Bounding an observable with 2-RDM conditions: one C–As σ bond and one C–H σ bond of the molecule C[As](F)F with its C–As bond stretched to 2.70 Å

The molecule CH₃AsF₂ (SMILES C[As](F)F, with its heavy atoms numbered from the left), with its C–As bond stretched from 1.96 to 2.70 Å. Bond lengths in Å: C–H5 1.09. We keep 4 electrons in 4 atom-centred combinations of RHF/def2-SVP orbitals, and freeze the other 56. They are 1 = sp(C→H5), 2 = s(H5), 3 = sp(C→As), 4 = p(As→C).

H = Σ h_pq E_pq + ½ Σ (pq|rs)(E_pq E_rs − δ_qr E_ps), where E_pq = a_p†a_q + b_p†b_q, and a and b annihilate up and down electrons. Our bounds are for this finite model, defined by these rounded integrals, with h_pq = h_qp, (pq|rs) = (qp|rs) = (rs|pq) and all others zero. All energies are in millihartree.
h11 = −1753, h22 = −1429, h33 = −1630, h44 = −1070, h12 = −425, h13 = −97, h14 = −18, h23 = −3, h24 = −16, h34 = −125
(11|11) = 796, (11|22) = 498, (11|33) = 576, (11|44) = 228, (22|22) = 803, (22|33) = 355, (22|44) = 182, (33|33) = 613, (33|44) = 274, (44|44) = 432
(12|12) = 16, (13|13) = 56, (14|14) = 1, (23|23) = 6, (34|34) = 9
(11|12) = 7, (11|13) = 11, (11|14) = 5, (11|23) = 3, (11|24) = −1, (11|34) = −13, (22|12) = 28, (22|13) = 5, (22|14) = 6, (22|23) = −22, (22|24) = −4, (22|34) = −1, (33|12) = −13, (33|13) = 23, (33|14) = 1, (33|23) = 14, (44|12) = −2, (44|13) = 14, (44|14) = −3, (44|23) = 8, (44|24) = −2, (44|34) = 11
(12|13) = 3, (12|23) = −3, (12|34) = 1, (13|14) = −4, (13|23) = −1, (13|24) = 1, (13|34) = 4, (23|34) = 1, (24|34) = 1

We want two-sided bounds on A = E31, the bond order between sp(C→H5) and sp(C→As), in the lowest singlet. Which conditions matter for it? The variational 2-RDM (two-electron reduced density matrix) lower bound, or bootstrap, is a semidefinite program. Its unknowns are the one- and two-body moments (expectation values), and it minimizes ⟨H⟩ under conditions that the true state meets. The moments that it finds, the minimizer, need not be those of any state. They can be taken real, and averaged over spin rotations. We start with the sum rules ⟨N⟩ = 4, ⟨E_pq N⟩ = 4⟨E_pq⟩ and ⟨S²⟩ = 0, and with ⟨O†O⟩ ≥ 0 for every O that removes two electrons (the P condition), adds two (Q) or moves one (G). To bound A, we minimize ⟨A⟩ or ⟨−A⟩ instead, with the ceiling ⟨H⟩ ≤ −4657.45, which is just above the energy of the trial state. At each step we try further conditions, going on to larger ones, up to a limit, if none gains much. We shortlist them by their results, and from that list keep the cheapest that narrows the range at least half as much as the best. Tables also give the gain in the energy bound.

For orbital 1, say, α1 = a1†a1, β1 = b1†b1, α1′ = 1 − α1, n1 = E11, q1 = n1 − 1, S1 is its spin, and s1 projects on single occupation. A configuration lists the number of electrons in each orbital. We compare with a trial state, here the lowest singlet eigenvector, at −4657.457. Its main configurations, with their weights rounded down, are 1111 41.2%, 2011 18.5%, 0211 11.1%, 1120 8.5%, 1102 8.0%, 2002 4.6%. Numbers are computed in floating point unless they are called proved. Proved bounds are rounded outwards. Unproved energies and gains can be off by 1 in their last digit, as we round them so that they add up. Working uses the printed numbers, an expectation value given without working uses the unrounded moments, and a 0 may be a small number rounded.

The trial state has ⟨A⟩ = 0.0342. Adding λA to H, made Hermitian, would change its energy by λ⟨A⟩ − ½χλ² to second order, with χ = 0.825 per hartree. So actual states with a small extra energy g can shift ⟨A⟩ by about √(2χg). P, Q and G bound the energy by −4658.599, which is g = 1.149 below the ceiling, and that suggests a range of ±0.0435. Diagonalizing H + λA for all λ shows that actual singlet states within that g shift it by −0.0434 and +0.0437 at most.

Step 1. The range is −0.0127 to 0.0744, a width of 0.0871. We always look at the end that is further from the trial state's value. Here that is the lower end, the minimizer of ⟨A⟩. We show a few of the moments, rounded, in units of 10⁻⁴. We mostly pick ones that differ a lot from the trial state's, or that A or a test below depends on.
moment | meaning | trial state | minimizer
S1·S2 | spin correlation of sp(C→H5) and s(H5) | −4331 | −4366
S1·S3 | spin correlation of sp(C→H5) and sp(C→As) | 139 | 212
S2·S4 | spin correlation of s(H5) and p(As→C) | 130 | 212
E31 | an electron from sp(C→H5) to sp(C→As) | 342 | −127
E41 | an electron from sp(C→H5) to p(As→C) | 127 | 251
E42 | an electron from s(H5) to p(As→C) | −277 | 110
E31E42 | electrons from sp(C→H5) to sp(C→As) and from s(H5) to p(As→C) | 95 | 164
Against the trial state, the minimizer changes the terms of H that move no electrons by −2.48. Among the others, it saves most on moving an electron from s(H5) to p(As→C) (−1.58), then an electron from sp(C→H5) to p(As→C) (−0.78), then an electron from s(H5) to sp(C→As) (−0.51).

In the first two steps we search separately for broken equations ⟨[H, E_pq]⟩ = 0, and may reserve a numbered test for one of them, even if other kinds of test promise more. To find the other numbered tests, we scan thousands of simple inequalities at the minimizer, and pick a few that it breaks, favouring short ones with a large estimated gain.

(1) An eigenstate's energy doesn't change to first order when s(H5) is rotated into sp(C→As), so ⟨[H, E32]⟩ = 0. We write out the commutator's largest terms, with the moments as plain numbers, and add the others last.
⟨[H, E32]⟩ = ⟨−43 E21 + 21 E43 − 18 + 22 s2 − 467 E32 + 21 E31E23 + 14 s3 + …⟩ = −43(0.9746) + 21(0.903) − 18 + 22(0.5826) − 467(−0.0246) + 21(−0.4857) + 14(0.7113) + (−9.23) ≈ −26.11, which is impossible.

Erdahl's T2 condition is ⟨O†O + OO†⟩ ≥ 0 for any sum O of products of a creator followed by two annihilators. The three-body terms cancel.
(2) This tests the amplitude for moving two electrons from sp(C→H5) and s(H5) to sp(C→As) and p(As→C) with the T2 operators u = b1†a1a2, v = b1†a3a4 and w = b3†a2a3, writing (u,v) for ⟨u†v + vu†⟩.
(u,u) = ⟨α1β1′α2 + α1′β1α2′⟩ = ⟨β1 − α1β1 + α1α2 − β1α2⟩ = 5538 − 2625 + 1 − 2911 = 3
(v,v) = ⟨β1′α3α4 + β1α3′α4′⟩ = ⟨β1 − β1α3 − β1α4 + α3α4⟩ = 5538 − 2632 − 2908 + 4 = 2
(w,w) = ⟨α2α3β3′ + α2′α3′β3⟩ = ⟨β3 + α2α3 − α2β3 − α3β3⟩ = 5015 + 2238 − 2381 − 1458 = 3414
(u,v) = ⟨a3†a4†a2a1⟩ = 1
(u,w) = ⟨a1†b3†b1a3⟩ = −142
(v,w) = ⟨a4†b3†b1a2⟩ = 81
For O = 18u − 10v + w, (O,O) = 324(3) + 100(2) + 3414 − 360(1) + 36(−142) − 20(81) = −2506, which is impossible. The trial state gives 3110.

T1 is like T2, but for products of three annihilators. Braces limit O to some orbitals. The Brillouin conditions are ⟨[H, E_pq]⟩ = 0, which holds in any eigenstate.
A condition's cost is its number of Lagrange multipliers: one for an equation or inequality, and r(r + 1)/2 for each spin block with r rows, which makes 424 for P, Q and G.
To search for good orbitals for a type of condition, we estimate the gains of many choices for the end that we look at, solve with up to three of the most promising, and list the best for that end. Other candidates may just take the orbitals of a numbered test. In all we solve with 10 conditions, and list 6.
condition | cost | energy gain | least ⟨A⟩ | greatest ⟨A⟩ | width
(1) alone | 1 | 0.000 | 0.0130 | 0.0499 | 0.0369
Brillouin conditions | 6 | 0.000 | 0.0213 | 0.0443 | 0.0230
(2) with any coefficients | 6 | 0.089 | −0.0064 | 0.0744 | 0.0808
(2) for every choice of orbitals | 24 | 0.107 | −0.0041 | 0.0744 | 0.0785
T1 on {1,2,3} | 37 | 0.444 | −0.0002 | 0.0678 | 0.0680
T2 on {1,2} | 39 | 0.000 | −0.0127 | 0.0744 | 0.0871
The Brillouin conditions close 0% of the energy gap, but 74% of the range. We keep (1) alone.

Step 2. We look at the lower end, the minimizer of ⟨A⟩.
moment | meaning | trial state | minimizer
S1·S2 | spin correlation of sp(C→H5) and s(H5) | −4331 | −4378
S2·S4 | spin correlation of s(H5) and p(As→C) | 130 | 237
E31 | an electron from sp(C→H5) to sp(C→As) | 342 | 130
E32 | an electron from s(H5) to sp(C→As) | −152 | −480
E41 | an electron from sp(C→H5) to p(As→C) | 127 | 439

(3) An eigenstate's energy doesn't change to first order when sp(C→H5) is rotated into sp(C→As), so ⟨[H, E31]⟩ = 0.
⟨[H, E31]⟩ = ⟨22 E21 + 390 E32 + 23 s3 − 22 E21n2 − 11 s1 − 59.5 q1 − 139 E41 + …⟩ = 22(0.9726) + 390(−0.048) + 23(0.7087) − 22(0.4225) − 11(0.5851) − 59.5(0.1077) − 139(0.0439) + (−8.6) ≈ −17.86, which is impossible.

(4) This tests the amplitude for moving an electron from sp(C→H5) to sp(C→As) with the T2 operators u = b2†a1a2, v = b4†a3a4 and w = b1†a1a3.
(u,u) = ⟨α1α2β2′ + α1′α2′β2⟩ = ⟨β2 + α1α2 − α1β2 − α2β2⟩ = 4469 + 11 − 2929 − 1543 = 8
(v,v) = ⟨α3α4β4′ + α3′α4′β4⟩ = ⟨β4 + α3α4 − α3β4 − α4β4⟩ = 4993 + 3 − 3543 − 1443 = 10
(w,w) = ⟨α1β1′α3 + α1′β1α3′⟩ = ⟨β1 − α1β1 + α1α3 − β1α3⟩ = 5538 − 2613 + 2772 − 2611 = 3086
(u,v) = 0
(u,w) = ⟨−a3†b2†b1a2⟩ = 141
(v,w) = ⟨a1†b4†b1a4⟩ = 169
For O = 10u + 10v − w, (O,O) = 100(8) + 100(10) + 3086 + 200(0) − 20(141) − 20(169) = −1314, which is impossible. The trial state gives 2505.

T2′ extends T2 by letting each of its two squares add its own single annihilators, on any of the same orbitals, to O. Doublet or quartet limits O to that spin. We can ask that a few orbitals have a positive reduced density matrix, with only the electron numbers and spins that the other orbitals can complete. Its higher moments are new unknowns, shared with any other condition on those orbitals.
We solve with 13 conditions, and list 7.
condition | cost | energy gain | least ⟨A⟩ | greatest ⟨A⟩ | width
(3) alone | 1 | 0.000 | 0.0179 | 0.0460 | 0.0281
Brillouin conditions | 6 | 0.000 | 0.0213 | 0.0443 | 0.0230
(4) with any coefficients | 6 | 0.001 | 0.0146 | 0.0499 | 0.0353
(4) for every choice of orbitals | 24 | 0.000 | 0.0146 | 0.0499 | 0.0353
quartet T2 on {1,3,4} | 45 | 0.517 | 0.0184 | 0.0471 | 0.0287
density matrix of {2,3,4} | 78 | 0.970 | 0.0273 | 0.0417 | 0.0144
T2′ on {1,2} | 81 | 0.000 | 0.0130 | 0.0499 | 0.0369
We keep the Brillouin conditions.

Step 3. We look at the lower end, the minimizer of ⟨A⟩.
moment | meaning | trial state | minimizer
S1·S3 | spin correlation of sp(C→H5) and sp(C→As) | 139 | 261
S2·S4 | spin correlation of s(H5) and p(As→C) | 130 | 261
S3·S4 | spin correlation of sp(C→As) and p(As→C) | −5314 | −5344
E31 | an electron from sp(C→H5) to sp(C→As) | 342 | 213
E42 | an electron from s(H5) to p(As→C) | −277 | −238

(5) This tests the amplitude for moving an electron from s(H5) to sp(C→As) with the T2 operators u = b4†a3a4, v = b1†a1a2 and w = b1†a1a3.
(u,u) = ⟨α3α4β4′ + α3′α4′β4⟩ = ⟨β4 + α3α4 − α3β4 − α4β4⟩ = 4992 + 1 − 3564 − 1426 = 3
(v,v) = ⟨α1β1′α2 + α1′β1α2′⟩ = ⟨β1 − α1β1 + α1α2 − β1α2⟩ = 5537 − 2599 + 4 − 2939 = 3
(w,w) = ⟨α1β1′α3 + α1′β1α3′⟩ = ⟨β1 − α1β1 + α1α3 − β1α3⟩ = 5537 − 2599 + 2783 − 2609 = 3112
(u,v) = 0
(u,w) = ⟨a1†b4†b1a4⟩ = 177
(v,w) = ⟨a3†a2α1 − a3†a2β1⟩ = −101 − (−14) = −87
For O = 14u − 7v − w, (O,O) = 196(3) + 49(3) + 3112 − 196(0) − 28(177) + 14(−87) = −2327, which is impossible. The trial state gives 2070.

Three sets in braces give the orbitals for each of O's three factors.
We solve with 10 conditions, and list 6.
condition | cost | energy gain | least ⟨A⟩ | greatest ⟨A⟩ | width
(5) with any coefficients | 6 | 0.042 | 0.0225 | 0.0443 | 0.0218
quartet T1 | 10 | 0.000 | 0.0213 | 0.0443 | 0.0230
(5) for every choice of orbitals | 24 | 0.004 | 0.0225 | 0.0443 | 0.0218
T1 on {2,3,4} | 37 | 0.219 | 0.0229 | 0.0442 | 0.0213
all of T1 | 220 | 1.094 | 0.0315 | 0.0367 | 0.0052
T2 on {2,3,4}†{1,2}{2,3} | 276 | 0.637 | 0.0270 | 0.0433 | 0.0163
We keep all of T1.

For comparison, we add whole conditions to P, Q and G in place of ours.
condition | cost | energy gap | width | width with the Brillouin conditions too
all of T1 | 220 | 0.048 | 0.0189 | 0.0052
all of T2′ | 2928 | 0.000 | 0.0066 | 0.0018

For the conditions that we kept, the Lagrange multipliers write A and −A as constants plus terms with nonnegative expectation values (sum-of-squares certificates, too long to print). Rounding them and the trial state, checking in exact arithmetic and rounding the result outwards proves 0.0315 ≤ ⟨A⟩ ≤ 0.0367.